Which solvable potential comes closest to an algebraic well in five dimensions?

In the continuum in five dimensions, H = −∇² + V(r) (ħ = 1, mass ½), with V(r) = −20/(1 + r²)^(3/2). With n radial nodes, bound the level (n = 0, ℓ = 0) by pointwise comparison with solvable potentials. Errors, in brackets, are relative to the binding energy.

Bounds are rounded outwards (lower ones down, upper ones up). Errors and the gap come from the printed numbers.

Let U be V plus the centrifugal term. If U − W ≥ c everywhere, min–max puts each level above c plus W's level, and U − W ≤ c puts it below. Each c is proved in interval arithmetic, for rounded parameters. Only some of the forms tried are listed. On each side the last is the best, leaving aside any that barely improves on a simpler one. Errors are measured from the middle of the node count's interval.

For n = 0, ℓ = 0, U = −20/(1 + r²)^(3/2) + 2/r², and a validated node count gives −2.4683 < E < −2.4682.
- The Pöschl–Teller form, W = α²s(s − 1)/sinh²(αr) − α²b(b + 1) sech²(αr), has the level −α²(b − s − 2n)² if b > s + 2n. With α = 1.2, s = 1.97 and b = 2.95: W = 2.751696/sinh²(1.2r) − 16.7796 sech²(1.2r) and U − W ≥ −1.1751, tightest at r ≈ 1.2. Adding −(1.2·0.98)² ≈ −1.3830 gives E ≥ −2.559 (3.7%).
- Pöschl–Teller, with α = 1.1, s = 2 and b = 3.35: W = 2.42/sinh²(1.1r) − 17.632725 sech²(1.1r) and U − W ≤ 0.007, tightest at r ≈ 0.79 and 15. Adding −(1.1·1.35)² ≈ −2.205 gives E ≤ −2.19 (11%).
- The Kratzer form, W = s(s − 1)/r² − b/r, has the level −b²/(2n + 2s)². With s = 2.75 and b = 15.7: W = 4.8125/r² − 15.7/r and U − W ≤ 5.885, tightest at r ≈ 1.2. Adding −(15.7/5.5)² ≈ −8.148 gives E ≤ −2.26 (8.4%).
- The Eckart form, W = s(s − 1)α²/sinh²(αr) − bα coth(αr), has the level −b²/(2n + 2s)² − α²(n + s)² if b > 2α(n + s)². With α = 0.56, s = 2.99 and b = 20.1: W = 1.86595136/sinh²(0.56r) − 11.256 coth(0.56r) and U − W ≤ 11.795, tightest at r ≈ 0.55 and 1.4. Adding −(20.1/5.98)² − 1.6744² ≈ −14.101 gives E ≤ −2.30 (6.8%).
The gap is 10%. This is how far the two best curves lie from U:
r | 0.41 | 0.69 | 1.1 | 1.6 | 2.4
probability inside r | 2% | 15% | 51% | 83% | 98%
Pöschl–Teller, below | 0.031 | 0.048 | 0.002 | 0.114 | 0.560
Eckart, above | 0.637 | 0.074 | 0.042 | 0.025 | 0.271